Ground-state positivity for the transverse-field Ising model on a single bond

Each site has a spin ½ with Pauli matrices X, Y, Z, and a string is a product of these. Without a trial state, bound ⟨O⟩ from below in every ground state, for
  (a) H = 3Z₁Z₂ − 4X₁ − 4X₂
    O = −Z₁Z₂
  (b) H = 3Z₁Z₂ − 2X₁ − 3X₂
    O = X₂
  (c) H = −Z₁Z₂ − 2X₁ − 2X₂
    O = X₁

Lower bounds are rounded down. Percentages come from the rounded numbers as printed.

(a) No operator A can lower a ground state's energy E₀, so ⟨A†[H, A]⟩ = ⟨A†(H − E₀)A⟩ ≥ 0. Write Re for the Hermitian part. A commutator with H has mean 0 in any eigenstate. Take
  A₁ = 2Y₁ + iX₁Z₂ + 6iZ₁ + 4Y₁X₂
    [H, A₁] = −12iX₁Z₂ − 54Y₁ − 8X₁Y₂ − 16iZ₁ − 32iZ₁X₂
    Re(A₁†[H, A₁]) = −216 − 110Z₁Z₂ + 484X₁ + 128X₁X₂ − 400X₂ − 80Y₁Y₂
  A₂ = X₁Y₂ + iZ₂
    [H, A₂] = −8Y₂ − 8iX₁Z₂
    Re(A₂†[H, A₂]) = −16X₁ + 16X₂
  i[H, Y₁Z₂]/2 = 3X₁ + 4Z₁Z₂ − 4Y₁Y₂, whose mean is 0
  i[H, Z₁Y₂]/2 = 3X₂ − 4Y₁Y₂ + 4Z₁Z₂, whose mean is 0
Let W = 5Re(A₁†[H, A₁]) + 163Re(A₂†[H, A₂]) + 84(i[H, Y₁Z₂]/2) − 186(i[H, Z₁Y₂]/2), and compare it with O term by term:
operator | coefficient in W | in 958·O
Z₁Z₂ | 5·(−110) + 84·4 − 186·4 = −958 | −958
X₁ | 5·484 + 163·(−16) + 84·3 = 64 | 0
X₁X₂ | 5·128 = 640 | 0
X₂ | 5·(−400) + 163·16 − 186·3 = 50 | 0
Y₁Y₂ | 5·(−80) + 84·(−4) − 186·(−4) = 8 | 0
1 | 5·(−216) = −1080 | 0
So 958·O = W + 1080 − 64X₁ − 640X₁X₂ − 50X₂ − 8Y₁Y₂. As ⟨W⟩ ≥ 0 and no string's mean exceeds 1 in size, ⟨O⟩ ≥ (1080 − 64 − 640 − 50 − 8)/958 = 159/479 ≥ 0.3319.

Numerically (uncertified) the mean is 0.351, of which the bound proves 95%.

(b) Take
  A₁ = 4Y₂ + 8iZ₂ − iZ₁X₂
    [H, A₁] = −24iZ₁X₂ − 42Y₂ + 4Y₁X₂ − 24iZ₂
    Re(A₁†[H, A₁]) = −336 − 54Z₁Z₂ + 4X₁ + 432X₂ + 32Y₁Y₂
  i[H, Z₁Y₂]/2 = 3X₂ − 2Y₁Y₂ + 3Z₁Z₂, whose mean is 0
Let W = Re(A₁†[H, A₁]) + 16(i[H, Z₁Y₂]/2):
operator | in W | in 480·O
X₂ | 432 + 16·3 = 480 | 480
Z₁Z₂ | −54 + 16·3 = −6 | 0
X₁ | 4 | 0
Y₁Y₂ | 32 + 16·(−2) = 0 | 0
1 | −336 | 0
So 480·O = W + 336 + 6Z₁Z₂ − 4X₁. Thus ⟨O⟩ ≥ (336 − 6 − 4)/480 = 163/240 ≥ 0.6791.

Numerically the mean is 0.857, of which the bound proves 79%.

(c) Squares have nonnegative means in any state. Take
  A₁ = 6Y₁ + 7iZ₁
    [H, A₁] = 12iX₁Z₂ − 24iZ₁ − 28Y₁
    Re(A₁†[H, A₁]) = −336 + 72Z₁Z₂ + 340X₁
  A₂ = 9Y₁ + 8iZ₁ − 4iX₁Z₂
    A₂†A₂ = 161 − 144X₁ − 72Z₁Z₂
Let W = Re(A₁†[H, A₁]) + A₂†A₂:
operator | in W | in 196·O
X₁ | 340 − 144 = 196 | 196
Z₁Z₂ | 72 − 72 = 0 | 0
1 | −336 + 161 = −175 | 0
So 196·O = W + 175. As ⟨W⟩ ≥ 0, ⟨O⟩ ≥ 25/28 ≥ 0.8928.

Numerically the mean is 0.970, of which the bound proves 92%.